Quantum Max Cut on a graph with 14 vertices and 21 edges

On 14 qubits, hᵢⱼ = (1 − SWAPᵢⱼ)/2 projects on a singlet. Bound the top eigenvalue λ of Σ hᵢⱼ over the 21 edges 1–2, 2–3, 2–4, 2–8, 2–10, 2–12, 5–6, 5–10, 6–7, 6–14, 7–8, 8–9, 8–10, 8–12, 8–13, 9–10, 10–11, 10–12, 11–12, 12–13, 12–14.

Bounds are rounded outwards (lower ones down, upper ones up). Percentages come from the printed bounds, and the share of λ that the matching achieves is rounded down.

Any state's score bounds λ from below. A maximum cut, {1,3,4,6,8,10,12} | {2,5,7,9,11,13,14}, misses 8–10, 8–12, 10–12, and scores 18/2 as a product state. Singlets on the matching 2–4, 6–14, 8–13, 9–10, 11–12 leave 1/4 on the other edges, and score 5 + 16/4 = 9.

From above, a star of d edges has Σh ≤ (d+1)/2, so the positive parts of 2⟨h⟩ − 1 form a fractional matching. Its dual, yᵢ + yⱼ ≥ 1 with y = 1 on {2,6,8,10,12} (0 elsewhere), gives λ ≤ (21 + 5)/2 = 13.

Squares of Hermitian operators are nonnegative, and expand by h² = h and {hᵢⱼ, hᵢₖ} = (hᵢⱼ + hᵢₖ − hⱼₖ)/2. Images are under the 36 symmetries generated by (5 14)(9 13)(10 12), (5 7)(8 10)(11 13), (3 4) and (1 3).
  (5 − 2(h₁,₂ + h₂,₃ + h₂,₄) − (h₂,₈ + h₂,₁₀ + h₂,₁₂))² ≤ 25 − 9(h₁,₂ + h₂,₃ + h₂,₄) − 5(h₂,₈ + h₂,₁₀ + h₂,₁₂) − 0.5(h₈,₁₀ + h₈,₁₂ + h₁₀,₁₂) (non-edges dropped), weight 8
  (2 − (h₅,₆ + h₆,₇ + h₆,₁₄))² = 4 − 2(h₅,₆ + h₆,₇ + h₆,₁₄) − 0.5(h₅,₇ + h₅,₁₄ + h₇,₁₄), weight 36
  (6 − (h₂,₈ + h₈,₁₀ + h₈,₁₂) − 3h₇,₈ − 2(h₈,₉ + h₈,₁₃))² ≤ 36 − 6.5(h₂,₈ + h₈,₁₀ + h₈,₁₂) − 16.5h₇,₈ − 12(h₈,₉ + h₈,₁₃) − 0.5(h₂,₁₀ + h₂,₁₂ + h₁₀,₁₂) − (h₉,₁₀ + h₁₂,₁₃) (non-edges dropped), weight 3, 3 images
  (7 − (h₂,₈ + h₈,₁₀ + h₈,₁₂) − 3(h₇,₈ + h₈,₉ + h₈,₁₃))² ≤ 49 − 7.5(h₂,₈ + h₈,₁₀ + h₈,₁₂) − 19.5(h₇,₈ + h₈,₉ + h₈,₁₃) − 0.5(h₂,₁₀ + h₂,₁₂ + h₁₀,₁₂) − 1.5(h₉,₁₀ + h₁₂,₁₃) (non-edges dropped), weight 1, 3 images
  (3 − 2(h₈,₉ + h₈,₁₀ + h₉,₁₀))² = 9 − 6(h₈,₉ + h₈,₁₀ + h₉,₁₀), weight 2, 3 images
The weighted sum is ≥ 0, with constant 8×25 + 36×4 + 3×3×36 + 3×49 + 3×2×9 = 869. Dropping non-edges, each coefficient of −h should reach 72:
  1–2, 2–3, 2–4: 8×9 = 72
  2–8, 2–10, 2–12: 8×5 + 3×6.5 + 2×3×0.5 + 7.5 + 2×0.5 = 71, short by 1 each
  5–6, 6–7, 6–14: 36×2 = 72
  5–10, 7–8, 12–14: 3×16.5 + 19.5 = 69, short by 3 each
  8–9, 8–13, 9–10, 10–11, 11–12, 12–13: 3×12 + 3×1 + 19.5 + 1.5 + 2×6 = 72
  8–10, 8–12, 10–12: 8×0.5 + 2×3×6.5 + 3×0.5 + 2×7.5 + 0.5 + 2×6 = 72
Since h ≤ 1, λ ≤ (869 + 12)/72 < 12.2362.

Diagonalization certifies 11.30825 ≤ λ ≤ 11.30826. Measured from the lower end, the stars are 15% off and these squares 8.2%. At level k of a hierarchy, a semidefinite program finds the best sum of squares of degree-k polynomials in Paulis or swaps:
  Pauli level 1 (22 moments): λ ≤ 16.5001, 46% off
  swap level 1 (356 moments, 0.1 s): λ ≤ 11.4813, 1.5% off
  Pauli level 2 (356 moments, 0.3 s): λ ≤ 11.3776, 0.61% off
  swap level 1 plus products of two edges (1176 moments, 3 s): λ ≤ 11.30903, 0.0069% off

Uncertified ⟨h⟩ at swap level 1 (in brackets, the top eigenstate), for one edge of each symmetry class: 0.64 (0.63) on 1–2, 0.45 (0.47) on 2–8, 0.64 (0.63) on 5–6, 0.69 (0.68) on 5–10, 0.61 (0.61) on 8–9, 0.19 (0.13) on 8–10.

Total spin 7 scores 0. For each lower total spin S, the top eigenvalue, and its bound from swap level 1 with ⟨hS²⟩ = S(S+1)⟨h⟩ imposed:
  S = 6, irrep [13,1], dimension 14 − 1 = 13: x/2 ≈ 3.791, where x⁴ − 14x³ + 57x² − 66x + 21 = 0; bound 3.815
  S = 5, irrep [12,2], dimension 91 − 14 = 77: 6.585; bound 6.783
  S = 4, irrep [11,3], dimension 364 − 91 = 273: 8.565; bound 9.071
  S = 3, irrep [10,4], dimension 1001 − 364 = 637: 10.216; bound 10.633
  S = 2, irrep [9,5], dimension 2002 − 1001 = 1001: 11.005; bound 11.261
  S = 1, irrep [8,6], dimension 3003 − 2002 = 1001: 11.218; bound 11.426
  S = 0, irrep [7,7], dimension 3432 − 3003 = 429: 11.308; bound 11.469
Only S = 0 and 1 have bounds reaching λ.

By the printed squares alone, the matching achieves 9/12.2362 ≥ 73.5% of λ.